Anticommutation bounds for the Kitaev model in a field on a 13-site fragment of the body-centred cubic lattice

With Pauli matrices X, Y, Z on 13 sites, H is the sum of
XᵢXⱼ on i–j = 3–4, 6–9, 7–10, 11–13
YᵢYⱼ on i–j = 1–3, 2–4, 5–8, 6–11, 9–12
2ZᵢZⱼ on i–j = 1–2, 4–6, 5–9, 7–11, 8–12, 10–13
−2Zᵢ on every site
Bound its lowest eigenvalue E₀.

Bounds, including those on the stars' eigenvalues, are rounded outwards (lower ones down, upper ones up). Percentages come from the printed bounds.

The 28 terms alone give E₀ ≥ −9×1 − 19×2 = −47. If strings P anticommute in pairs, (Σ cP)² = Σ c². Split H into such groups, and add up their minima:
  X₃X₄ + Y₁Y₃ − 2Z₃ ≥ −√6
  X₆X₉ + Y₉Y₁₂ − 2Z₉ ≥ −√6
  X₇X₁₀ − 2Z₇ ≥ −√5
  X₁₁X₁₃ + Y₆Y₁₁ + 2Z₇Z₁₁ ≥ −√6
  Y₂Y₄ − 2Z₂ ≥ −√5
  Y₅Y₈ − 2Z₅ ≥ −√5
  the 13 terms left, one by one, ≥ −26
So E₀ ≥ −3×√6 − 3×√5 − 13×2 ≥ −40.057.

Halving some terms between two groups does better:
  0.5X₃X₄ + 0.5Y₁Y₃ − 2Z₃ ≥ −√4.5
  0.5X₃X₄ + 0.5Y₂Y₄ + 2Z₄Z₆ ≥ −√4.5
  0.5X₆X₉ + 0.5Y₉Y₁₂ + 2Z₅Z₉ ≥ −√4.5
  0.5X₆X₉ + 0.5Y₉Y₁₂ − 2Z₉ ≥ −√4.5
  0.5X₇X₁₀ + 2Z₁₀Z₁₃ ≥ −√4.25
  0.5X₇X₁₀ − 2Z₇ ≥ −√4.25
  0.5X₁₁X₁₃ + 0.5Y₆Y₁₁ + 2Z₇Z₁₁ ≥ −√4.5
  0.5X₁₁X₁₃ + 0.5Y₆Y₁₁ − 2Z₁₁ ≥ −√4.5
  0.5Y₁Y₃ + 2Z₁Z₂ ≥ −√4.25
  0.5Y₂Y₄ − 2Z₄ ≥ −√4.25
  0.5Y₅Y₈ − 2Z₅ ≥ −√4.25
  0.5Y₅Y₈ − 2Z₈ ≥ −√4.25
  the 7 terms left, one by one, ≥ −14
So E₀ ≥ −6×√4.5 − 6×√4.25 − 7×2 ≥ −39.098.

Or split H into stars, each with the field on a site and half of each of its bonds. Their lowest eigenvalues are at least −3.042 for {1,2,5,7,8,10,12,13}, −2.122 for {3} and −3.083 for {4,6,9,11}, so E₀ ≥ −38.79.

From above, take a stabilizer state with Z₁ = Z₃ = Z₅ = Z₆ = Z₇ = Z₈ = Z₁₀ = +1 and X₁₁X₁₃ = Y₂Y₄ = Y₉Y₁₂ = −1. The other 18 terms average 0, as each anticommutes with one of these (X₃X₄ with Z₃, X₆X₉ with Z₆, X₇X₁₀ with Z₇, Y₁Y₃ with Z₁, Y₅Y₈ with Z₅, Y₆Y₁₁ with Z₆, Z₁Z₂ with Y₂Y₄, Z₄Z₆ with Y₂Y₄, …). So E₀ ≤ −7×2 − 3×1 = −17.

A Lanczos vector on 8192 states certifies E₀ ≤ −18.66049. Relative to that upper bound, the groups are 110% off, the stars 108% and the stabilizer state 8.9%. A moment bound minimizes ⟨H⟩ requiring only ⟨O†O⟩ ≥ 0, for O in the span of 1 and:
  the 39 single Paulis (127 moments after symmetry): E₀ ≥ −26.256, 41% off
  the 28 terms, knowing only which anticommute (Lovász): E₀ ≥ −38.742, 108% off
  the terms, with their true products (349 moments): E₀ ≥ −19.274, 3.3% off
  + all strings on a site or bond (1256 moments, 1 s): E₀ ≥ −18.723, 0.33% off
  + products of touching terms (1680 moments, 2 s): E₀ ≥ −18.673, 0.067% off

Uncertified means of each type of term:
term | Lovász | last relaxation | a ground state
XX | −0.163 | −0.528 | −0.527
YY | −0.163 | −0.603 | −0.603
ZZ | −0.980 | 0.064 | 0.068
Z | 0.981 | 0.550 | 0.552